Barta's bound for the Heisenberg model on a 12-site fragment of the simple cubic lattice

For 12 spins 1/2, H = Σ Sᵢ·Sⱼ over 16 bonds: 1–3, 2–3, 2–5, 3–4, 3–6, 4–7, 5–6, 5–9, 6–7, 6–8, 6–10, 7–11, 8–12, 9–10, 10–11, 10–12. Bound the lowest energy E with total Sᶻ = 1, and the step from E to the lowest energy with Sᶻ = 2.

Bounds are rounded outwards (lower ones down, upper ones up) unless marked “about”. Errors and the step's range come from the printed bounds.

Rotating the sublattice {3,5,7,8,10} by π about z (Marshall) makes every exchange element −1/2, so E ≥ min Hψ/ψ for any ψ > 0 on the 792 configurations with 5 spins down. By Lieb–Mattis the ground state has spin (7 − 5)/2 = 1, so E is its energy. If a counts antiparallel bonds, ψ = 1 has Hψ/ψ = 4 − a. As a is at most 16 and averages 16×2×5×7/(12×11) = 280/33, −12 ≤ E ≤ −4.484.

Take ψ = tᵃ with t = 1.27. Exchanging an antiparallel bond's spins adds −½t^(the change in a) to the diagonal energy. The worst configuration at each a:
a | configurations | down spins of the worst | Hψ/ψ
16 | 1 | {3,5,7,8,10} | −4 − ½(t⁻² + 5t⁻³ + 5t⁻⁴ + t⁻⁵ + 2t⁻⁶ + 2t⁻⁷) ≥ −7.069
14 | 1 | {3,5,7,10,12} | −3 − ½(t² + 2t⁻² + 6t⁻³ + 4t⁻⁴ + t⁻⁵) ≥ −6.812
13 | 12 | {3,6,9,11,12} | −2.5 − ½(2 + 3t⁻¹ + 3t⁻² + t⁻³ + 3t⁻⁴ + t⁻⁵) ≥ −6.584
12 | 30 | {3,6,7,9,12} | −2 − ½(t + 2 + 5t⁻¹ + 4t⁻²) ≥ −6.844
11 | 57 | {3,5,6,7,12} | −1.5 − ½(t³ + 3t + 1 + 3t⁻¹ + 3t⁻²) ≥ −7.041
10 | 109 | {1,5,6,7,10} | −1 − ½(2t³ + 3t + 1 + 2t⁻¹ + 2t⁻²) ≥ −6.861
9 | 163 | {3,5,6,7,8} | −0.5 − ½(t⁷ + t² + 2t + 3t⁻¹ + 2t⁻²) ≥ −7.042
8 | 188 | {1,5,6,7,8} | −½(t⁵ + t³ + t² + 5t) ≥ −6.658
7 | 135 | {2,5,6,7,8} | 0.5 − ½(t⁵ + 2t³ + 2t² + 2t) ≥ −6.084
6 | 66 | {2,9,10,11,12} | 1 − ½(t⁷ + t³ + 2t² + t + t⁻¹) ≥ −5.331
5 | 25 | {1,9,10,11,12} | 1.5 − ½(t⁷ + 3t³ + t²) ≥ −5.044
4 | 5 | {8…12} | 2 − ½(t⁵ + 3t³) ≥ −2.725
So E ≥ −7.069. Raising t worsens the row a = 9, and lowering it a = 16. Numerically, those values of a hold 8.7% and 25% of the true state's weight.

For comparison, H is the sum of the stars of 2, 3 and 4 bonds around {3,5,7,8,10}, with the minima −(2 + 2)/4, −(3 + 2)/4 and −(4 + 2)/4, so E ≥ −1 − 2×1.25 − 2×1.5 = −6.5.

The eigenvector certifies −6.05889 ≤ E ≤ −6.05888. Barta's and Rayleigh's bounds, each optimized, with parameters counted after symmetry and errors relative to that upper end:
  tᵃ (1 parameter): −7.059 (17%) and −5.658 (6.6%)
  a factor per bond and site (19 parameters, 0.1 s): −6.428 (6.1%) and −5.945 (1.9%)
  + pairs at distance 2 (34 parameters, 0.1 s): −6.284 (3.7%) and −6.008 (0.84%)
  + all pairs (41 parameters, 0.1 s): −6.271 (3.5%) and −6.015 (0.72%)
Rayleigh's best t is about 1.413, and at its unrounded value Barta's bound is about −10.1.

With 4 spins down, such functions give [−5.374, −5.13]. So by them alone the step lies between −5.374 + 6.015 = 0.641 and −5.13 + 6.271 = 1.141. That sector's eigenvector certifies [−5.15376, −5.15375], and the two eigenvectors narrow the difference to [0.90512, 0.90514].